Anharmonic zero-point energy of trichloroborane

In dimensionless normal coordinates q ∈ ℝ⁶, without rotational and Coriolis terms, model trichloroborane (SMILES ClB(Cl)Cl) by H = Σωᵢ(pᵢ² + qᵢ²)/2 + V₃ + V₄ + 0.015Σqᵢ⁶, with pᵢ = −i∂ᵢ. In cm⁻¹, ω₁ = 936 (B–Cl stretch), ω₂ = 936 (B–Cl stretch), ω₃ = 468 (B–Cl stretch), ω₄ = 453 (bend), ω₅ = 253 (bend) and ω₆ = 253 (bend), and

V₃ = −32q₁³ − 62(q₁²q₃ + q₂²q₃) + 97q₁q₂² + 23q₁q₃q₅ − 23q₂q₃q₆ − 8.4q₂q₅q₆ − 10q₃³ + 20q₃q₄² − 1.9q₅³ + 5.7q₅q₆²,
V₄ = 2.2(q₁⁴ + q₂⁴) + 4.3q₁³q₃ + 4.4q₁²q₂² + 3.6(q₁²q₃² + q₂²q₃²) − 6.1(q₁²q₄² + q₂²q₄²) − 0.058(q₁²q₅² + q₂²q₆²) − 2.6(q₁²q₆² + q₂²q₅²) − 13q₁q₂²q₃ + 0.29q₃⁴ − 2.1q₃²q₄² − 0.099(q₃²q₅² + q₃²q₆²) + 0.64q₄⁴ + 0.3(q₄²q₅² + q₄²q₆²) + 0.13(q₅⁴ + q₆⁴) + 0.26q₅²q₆².

These are the leading terms, rounded, of a fit to B3LYP/def2-TZVPP gradients (dropping the other terms can break the symmetry), and the sextic wall is added by hand. Bound the lowest eigenvalue E. All claims are about this model, not about experiment.

Bounds, including any figure marked "at least", are rounded outwards (lower ones down, upper ones up), and the threshold for t is rounded up. Widths and percentages come from the printed numbers.

The wall is needed. Without it, the potential along q = t(1, 0, 0, 1, 0, 0) is 694.5t² − 32t³ − 3.26t⁴, negative beyond t = 10.5, so a wave packet moved out there has arbitrarily low energy.

The harmonic ground state has energy 1649.5, plus ¾(4.4 + 0.29 + 0.64 + 0.26) + ¼(4.4 + 7.2 − 12.2 − 0.116 − 5.2 − 2.1 − 0.198 + 0.6 + 0.26) = 2.354 from V₄ and 0.16875 from the wall. So E ≤ 1652.02275. At second order, V₃'s mean slopes lower this by 0.5²/1872 + 67²/936 = 4.796, and its three-quantum states by 2.159 (0.838 from q₁q₂²). The result, 1645.068, is no bound.

For polynomials Wᵢ(q), ‖(∂ᵢ + Wᵢ)ψ‖² ≥ 0 says that pᵢ² ≥ ∂ᵢWᵢ − Wᵢ². So E ≥ L if the potential plus Σωᵢ(∂ᵢWᵢ − Wᵢ²)/2 − L is a sum of squares. A semidefinite program finds W and Gram matrices of sizes 36, 26, 14 and 8, which are then made exact and checked. The slack is the distance from L to the best upper bound, 1645.15, relative to the 6.87 by which the harmonic state lies above that.

terms in Wᵢ | coefficients | L | slack | time
linear | 17 | 836.9 | 11800% | 0.97 s
linear, and qᵢ², qᵢ³ | 26 | 1437.6 | 3020% | 500 ms
any quadratic (without qᵢ³) | 62 | 1241.9 | 5870% | 800 ms
cubic in qᵢ and one other mode | 102 | 1620.0 | 366% | 700 ms
any cubic | 174 | 1643.9 | 18% | 1.2 s

Ritz's method gives E ≤ 1647.27 with up to 2 quanta (28 states), 1645.16 with up to 4 quanta (210 states) and 1645.15 with up to 6 quanta (924 states). Up to 10 quanta change none of these digits.

The last certificate's largest terms are

W₁ ≈ q₁ − 0.058q₁q₃ − 0.034q₁² + 0.025q₂²
W₂ ≈ 1.001q₂ + 0.078q₁q₂ − 0.06q₂q₃ − 0.009q₃q₆
W₃ ≈ 0.997q₃ − 0.127 − 0.021q₃² − 0.016q₁²
W₄ ≈ 0.995q₄ + 0.028q₃q₄ − 0.007q₁²q₄ − 0.005q₂²q₄
W₅ ≈ 0.999q₅ + 0.04q₁q₃ − 0.012q₂² − 0.008q₅²
W₆ ≈ q₆ − 0.043q₂q₃ + 0.027q₁q₂ + 0.016q₅q₆

To first order, 97q₁q₂² calls for 2·97/2808 = 0.069 as the coefficient of q₁q₂ in W₂; the optimum has 0.078. The dual program is a relaxation: it minimizes the energy over moments of q that obey just these inequalities. The next table gives the fall in L when one Wᵢ alone is kept linear, and uncertified moments for linear W / cubic W / the best Ritz state.

mode | loss | ⟨q⟩ | ⟨q²⟩ | ⟨q⁴⟩
1 (936) | 96 | −0.034 / −0.001 / −0.001 | 0.938 / 0.506 / 0.505 | 63.37 / 0.63 / 0.77
2 (936) | 150 | 0 | 1.329 / 0.505 / 0.505 | 143.60 / 0.62 / 0.77
3 (468) | 16 | −0.009 / 0.144 / 0.143 | 0.706 / 0.526 / 0.524 | 57.63 / 0.76 / 0.83
4 (453) | 30 | 0 | 1.637 / 0.503 / 0.503 | 198.80 / 0.79 / 0.76
5 (253) | 1.8 | −0.016 / 5×10⁻⁵ / 6×10⁻⁵ | 0.894 / 0.502 / 0.501 | 60.08 / 0.76 / 0.75
6 (253) | 0.11 | 0 | 0.845 / 0.502 / 0.501 | 51.62 / 0.76 / 0.75

Of the first row's slack, the second row (one-mode terms) removes 74%, and the fourth (those and pairs of modes) 97%. For this model of trichloroborane, 1643.9 ≤ E ≤ 1645.15, a width of 0.076% of E. The harmonic value 1649.5 is too high by at least 4.3, and the second-order one is not excluded. With the wall raised from 0.015, the same methods give [1644.73, 1645.50] (width 0.77) at 0.045 and [1645.75, 1646.72] (width 0.97) at 0.15.

Gaps and ratios use the printed bounds unless stated. Intermediate decimals and uncertified values are each rounded from full precision. The final lower bound is the row 'any cubic', and needs its whole certificate, not just the terms printed.